Zero-point isotope shift between ⁶Li⁹Be and ⁷Li⁹Be

The ²Σ⁺ state of ⁶Li⁹Be, not rotating and with electron spin ignored, is modelled in cm⁻¹ on the whole line by

H = −7.89751 d²/dx² + V, V = 4042y² + 360y³ − 190y⁴ − 240y⁵, y = 1 − e⁻ˣ < 1.

Here x = 1.3(r − 2.571) for a bond length r in Å, and the reduced mass 3.60739 u gives the kinetic coefficient K = 7.89751. V was fitted to B3LYP/def2-TZVPP energies from 2.17 to 3.40 Å (rms error 0.8 cm⁻¹ about its unrounded minimum) and made to keep a single well outside that range; the rounded numbers define H.

For ⁷Li⁹Be (reduced mass 3.94489 u) V is the same and K = 7.22185. With E(K) the lowest eigenvalue, bound Δ = E(7.89751) − E(7.22185), and the rms spread of r in ⁶Li⁹Be. All claims are about this model, not about experiment.

Bounds, including derived ones and any figure marked "at least", are rounded outwards (lower ones down, upper ones up). Percentages of Δ come from the printed bounds, and ⟨V⟩ is the printed upper bound less the kinetic energy.

Sturm's theorem gives V ≥ 3756.6(y + 0.00333)² − 0.57, a Morse curve, so at each K used below

E(K) ≥ 1.00333√(3756.6K) − K/4 − 0.57.

This is 170.27 for ⁶Li⁹Be and 162.88 for ⁷Li⁹Be. The state exp(−px − be⁻ˣ) has kinetic energy Kp/2. For ⁶Li⁹Be, p = 22.06 and b = 22.5 give 87.1095 and ⟨V⟩ ≈ 89.4654, so E ≤ 176.5749, with energy variance 7.601. For ⁷Li⁹Be, p = 23.16 and b = 23.6 give 83.6290 and ⟨V⟩ ≈ 85.3103, so E ≤ 168.9393, with energy variance 7.203. From V ≥ 3800(y + 0.009)² − 5, the next levels are at least 501.6 and 480.2. Temple's inequality subtracts 7.601/325.03 and 7.203/311.26, leaving the lower bounds 176.5514 and 168.9161.

Subtracting gives 1 ≤ Δ ≤ 14 with the Morse bound. But H is linear in K, so E(K) is concave, and the slope Δ/0.67566 lies between those of chords reaching a distance h further out on either side, to fictitious masses. Errors in E are then multiplied by 0.67566/h, while curvature costs more as h grows. With h = 4, the Morse formula gives E(11.89751) ≥ 208.56 and E(3.22185) ≥ 109, so

(208.56 − 176.5749)/4 ≤ Δ/0.67566 ≤ (168.9393 − 109)/4, or 5.4 ≤ Δ ≤ 10.2.

The table repeats this with three grades of bound on E, each also calculated at the fictitious masses. The last multiplies the trial state by a sextic in y (6 ms per mass), which gives [176.5678681, 176.5678691] and [168.9329258, 168.9329267] for the two real ones.

Δ from | Morse | Temple | Temple, 7 functions
subtraction | [1, 14] | [7.612, 7.659] | [7.6349414, 7.6349433]
h = 4 | [5.4, 10.2] | [6.6, 9.5] | [6.6, 9.5]
h = 1 | [2.7, 12.0] | [7.21, 8.13] | [7.23, 8.12]
h = 0.3 | [−8, 22] | [7.33, 7.95] | [7.39, 7.90]
h = 0.07 | [−54, 67] | [7.21, 8.06] | [7.44, 7.84]
h = 0.01 | [−420, 417] | [5.8, 9.4] | [7.46, 7.82]

With the Morse bound, chords at h = 4 narrow the width from 170% of Δ to 63%. With Temple's, subtraction (0.62% of Δ) beats the best chords (8.1%, at h = 0.3). With 7 functions, subtraction (2.5×10⁻⁵% of Δ) beats the best chords (4.7%, at h = 0.01). The table's best ends give 7.6349414 ≤ Δ ≤ 7.6349433 cm⁻¹. The harmonic rule √4042·(√7.89751 − √7.22185) = 7.81364 is too high by at least 0.17; less the Morse term 0.67566/4 it is 7.64473, too high by at least 0.0097.

The slope dE/dK is ⟨−d²/dx²⟩. Chords to K = 7.89751 ± 0.008, with 11 functions, put it between 11.0443 and 11.0501, so Heisenberg's inequality gives Var x ≥ 1/(4·11.0501). In the other direction, the sum rule Σₙ(Eₙ − E₀)|x₀ₙ|² = 7.89751 gives Var x ≤ 7.89751/(E₁ − E₀). From V ≥ 3840(y + 0.014)² − 12, E₂ ≥ 821, and Lehmann's method with 10 functions proves E₁ − E₀ ≥ 342.231. Dividing by the scale 1.3 Å⁻¹, the rms spread of r in ⁶Li⁹Be lies in [11.57, 11.69] pm. A grid solution has 11.63 pm, with 2.0% of the sum rule beyond n = 1 (both uncertified). The harmonic value 11.436 pm is too low by at least 0.13 pm.

Gaps and ratios use the printed bounds unless stated. Intermediate decimals and uncertified values are each rounded from full precision, but the Morse term is subtracted from the harmonic rule as printed.